Ground-state bootstrap of a Kerr oscillator with one- and two-photon driving

A bosonic mode a has, with no cut-off on the number of quanta,
  H = 0.25a†³a³ − 0.5a†²a² − (a† + a) + 2(a†² + a²) − 0.5(a†²a + a†a²).
Bound its lowest eigenvalue E₀ on both sides.

Bounds, including derived ones, are rounded outwards (lower ones down, upper ones up). Widths and growth factors come from the printed numbers.

Means are taken in a ground state, averaged over complex conjugation, so they are real. The equation of motion is
  [a, H] = 0.75a†²a³ − a†a² − a†a − 0.5a² + 4a† − 1
For y(m, n) = ⟨a†ᵐaⁿ⟩, stationarity is the recursion
  0.75(m − n) y(m + 2, n + 2) + 0.25(m − n)(3m + 3n − 7) y(m + 1, n + 1) − 0.5(m − 2n) y(m + 1, n) − 0.5(2m − n) y(m, n + 1) − 4n y(m + 1, n − 1) + 0.25(m − n)(m² + mn + n² − 5m − 5n + 4) y(m, n) + 4m y(m − 1, n + 1) + 0.5n(n + 1) y(m, n − 1) − 0.5m(m + 1) y(m − 1, n) − 2n(n − 1) y(m, n − 2) + 2m(m − 1) y(m − 2, n) = 0
Some of its first cases, as ⟨[O, H]⟩ = 0, are
  O = a: 0.75⟨a†²a³⟩ − ⟨a†a²⟩ − 0.5⟨a²⟩ − ⟨a†a⟩ + 4⟨a⟩ − 1 = 0
  O = a²: 1.5⟨a†²a⁴⟩ − 0.5⟨a†a³⟩ − ⟨a³⟩ − 2⟨a†a²⟩ − ⟨a²⟩ + 8⟨a†a⟩ − 3⟨a⟩ + 4 = 0
  O = a†a²: 0.75⟨a†³a⁴⟩ + 0.5⟨a†²a³⟩ − 1.5⟨a†²a²⟩ − 4⟨a³⟩ + 7⟨a†a²⟩ + ⟨a²⟩ − 3⟨a†a⟩ + 4⟨a⟩ = 0
  O = a³: 2.25⟨a†²a⁵⟩ + 1.5⟨a†a⁴⟩ − 1.5⟨a⁴⟩ − 3⟨a†a³⟩ − 1.5⟨a³⟩ + 12⟨a†a²⟩ − 6⟨a²⟩ + 12⟨a⟩ = 0
No operator lowers the ground energy, so ⟨O†[H, O]⟩ ≥ 0:
  O = a: −0.75⟨a†³a³⟩ + ⟨a†²a²⟩ + 1.5⟨a†a²⟩ − 4⟨a²⟩ + ⟨a⟩ ≥ 0
  O = a†: 0.75⟨a†³a³⟩ + 1.25⟨a†²a²⟩ − 1.5⟨a†a²⟩ + 4⟨a²⟩ − 2⟨a†a⟩ − 3⟨a⟩ ≥ 0
  O = a†a: 0.5⟨a†a²⟩ − 8⟨a²⟩ + ⟨a⟩ ≥ 0
  O = a²: −1.5⟨a†⁴a⁴⟩ + 0.5⟨a†³a³⟩ + 3⟨a†²a³⟩ − 8⟨a†a³⟩ + ⟨a†²a²⟩ + 3⟨a†a²⟩ − 4⟨a²⟩ ≥ 0
  O = a†²: 1.5⟨a†⁴a⁴⟩ + 11.5⟨a†³a³⟩ − 3⟨a†²a³⟩ + 8⟨a†a³⟩ + 14⟨a†²a²⟩ − 17⟨a†a²⟩ + 20⟨a²⟩ − 7⟨a†a⟩ − 16⟨a⟩ − 2 ≥ 0

For a short certificate, H equals −12.7 + v†Gv, where the positive pivots of G's Gaussian elimination show that it is a sum of squares:
  v = (a†a², a², a†a, a, a†, 1), G = [0.25, −0.01574, 0.01574, −0.6632, 0.2246, −0.3464; −0.01574, 0.4647, −0.2246, −0.2911, 0, 2.374; 0.01574, −0.2246, 0.1117, 0.11652, 0.00524, −1.165; −0.6632, −0.2911, 0.11652, 2.0084, −0.5986, −0.768; 0.2246, 0, 0.00524, −0.5986, 0.2099, −0.23724; −0.3464, 2.374, −1.165, −0.768, −0.23724, 12.4901], pivots ≈ 0.25, 0.46, 0.0029, 0.0084, 0.0022, 0.047
So E₀ ≥ −12.7.

By themselves, squares O†O with O above degree 3 add nothing, since their leading terms can't cancel. They count in the rows that impose both ⟨O†O⟩ ≥ 0 and ⟨O†[H, O]⟩ ≥ 0. The table has the least and greatest ⟨H⟩ that the constraints allow, for all O up to a degree, from exactly checked semidefinite duals. The width between them is relative to 1.19, the best upper bound's gain over the best coherent state, whose energy is about −10.576.

constraints | free moments | lower | upper | width | seconds
squares only | 15 | −11.926 | none | — | 0.02
both, degree 3 | 17 | −11.910 | −7.922 | 3.4 | 0.06
both, degree 4 | 22 | −11.782 | −11.571 | 0.18 | 0.1
both, degree 5 | 27 | −11.76880455 | −11.723 | 0.038 | 0.3
both, degree 6 | 32 | −11.76880455 | −11.746 | 0.019 | 0.6
both, degree 7 | 37 | −11.76880455 | −11.76880454 | 8.4×10⁻⁹ | 0.9

A trial state with 70 oscillator states gives E₀ ≤ −11.76880454. With constraints left out at degree 6, each bound's distance from the opposite end of the best interval, [−11.76880455, −11.76880454], grows by the factor in brackets:

restriction | lower | upper
O above degree 3 only annihilates | −11.804 (×3.5×10⁶) | −10.921 (×37)
O above degree 3 has at most one creation operator | −11.7707 (×1.9×10⁵) | −11.647 (×5.3)
⟨O†[H, O]⟩ ≥ 0 only to degree 5, stationarity kept | −11.76880455 (×1.0) | −11.732 (×1.6)
⟨O†O⟩ only to degree 5 | −11.76880455 (×1.0) | −11.741 (×1.2)

With ⟨H⟩ at most the trial state's energy, the constraints bound other means, beside uncertified values.

mean of | certified at degree 6 | an optimum with squares only
a†a | [3.71217, 3.71218] | 3.73
a†²a² | [12.00301, 12.00302] | 12.09
a† + a | [0.76091, 0.76092] | 0.79
a†² + a² | [−5.96595, −5.96594] | −5.95

The best coherent state, rounded to a = 0.3 + 1.7i, gives E₀ ≤ −10.518. On the Fock states |1⟩, |2⟩, |3⟩, |4⟩, |6⟩,
  H = [0, −1.5√2, 2√6, 0, 0; −1.5√2, −1, −2√3, 4√3, 0; 2√6, −2√3, −1.5, −5, 0; 0, 4√3, −5, 0, 2√30; 0, 0, 0, 2√30, 15],
and the vector (−0.32, −0.59, 0.47, 1, −0.42) gives E₀ ≤ −11.07. The ratio ⟨a†²a²⟩/⟨a†a⟩² is in [0.8710, 0.8711], so the number distribution is narrower than Poisson's.